A particle in a convex hexagon

The vertices are A(0, 0), B(4, 0), C(8, 1), D(7, 3), E(1, 3) and F(0, 1). Bound the lowest eigenvalue λ of the continuum −∇² with hard walls.

Bounds are rounded outwards (lower ones down, upper ones up), and mean energies are rounded up. Gaps and errors come from the printed bounds.

Each side has a linear function d that vanishes on it, and a point's distance from it is d/|∇d|.

side | function | length | value at (3, 3/2) | length/distance
AB | d₁ = y | 4 | 3/2 | 8/3
BC | d₂ = 4y + 4 − x | √17 | 7 | 17/7
CD | d₃ = 17 − 2x − y | √5 | 19/2 | 10/19
DE | d₄ = 3 − y | 6 | 3/2 | 4
EF | d₅ = 2x + 1 − y | √5 | 11/2 | 10/11
FA | d₆ = x | 1 | 3 | 1/3

The area is S = 20, the perimeter P = 19.595, and the last column adds up to Q = 10.864. As d₁ + d₄ = 3, the inradius is R ≤ 3/(1 + 1) ≤ 1.500. With j = 2.4048255… the first zero of J₀, the classical inequalities for convex regions give:

name | inequality | bound
Hersch | λ ≥ (π/2R)² | 1.096
Makai | λ ≥ (πP/4S)² | 0.5921
Faber–Krahn | λ ≥ πj²/S | 0.9084
Pólya–Szegő | λ ≤ j²Q/2S | 1.571
Pólya | λ ≤ (πP/2S)² | 2.369

Next, |∇ψ|² = (∂yψ)² + (∂xψ)². The longest chords in these directions are 3×(0, 1) (between E and (1, 0)) and 8×(1, 0) (between F and C). On a chord t×v, the squared derivative along v costs at least π²/t², so λ ≥ π²(1/9 + 1/64) ≥ 1.250.

Barta's bound is the infimum of −∇²φ/φ for a positive φ. With φ = d₁^0.9 d₂^0.1 d₃^0.3 d₄^0.9 d₅^0.3 d₆^0.5 that ratio is

0.09/d₁² + 1.53/d₂² + 1.05/d₃² + 0.09/d₄² + 1.05/d₅² + 0.25/d₆² − 0.72/(d₁d₂) + 0.54/(d₁d₃) + 1.62/(d₁d₄) + 0.54/(d₁d₅) + 0.12/(d₂d₃) + 0.72/(d₂d₄) + 0.36/(d₂d₅) + 0.1/(d₂d₆) − 0.54/(d₃d₄) + 0.54/(d₃d₅) + 0.6/(d₃d₆) − 0.54/(d₄d₅) − 0.6/(d₅d₆).

Exact Bernstein coefficients on 30 triangles show it to be at least 0.909. At (3.3, 1.6), where d = (1.6, 7.1, 8.8, 1.4, 6, 3.3), it is 0.9111. This bound is below Hersch's.

Crouzeix–Raviart elements prove λ₂ ≥ 2.06, so Temple's bound is mean − variance/(2.06 − mean). The trial states are d₁d₂d₃d₄d₅d₆ times a polynomial. The mean energy and variance below belong to the polynomial that is best for Temple, and Rayleigh's upper bound has its own.

degree | terms | mean | variance | Temple | Rayleigh | gap/Rayleigh | time
0 | 1 | 1.596 | 1.12 | no bound | 1.596 | – | 6 ms
1 | 3 | 1.466 | 0.988 | no bound | 1.448 | – | 6 ms
2 | 6 | 1.452 | 0.958 | no bound | 1.421 | – | 8 ms
4 | 15 | 1.444 | 0.763 | 0.205 | 1.394 | 85% | 10 ms
6 | 28 | 1.443 | 0.584 | 0.496 | 1.386 | 64% | 20 ms
8 | 45 | 1.447 | 0.479 | 0.665 | 1.3834 | 52% | 30 ms

Lehmann–Goerisch with 726 quintic finite-element functions gives 1.380823 ≤ λ ≤ 1.380825. Measured from the latter, Temple's error at degree 8 is about 280 times Rayleigh's. At B, with 166.0°, ψ grows as r^1.08, but these polynomials as r².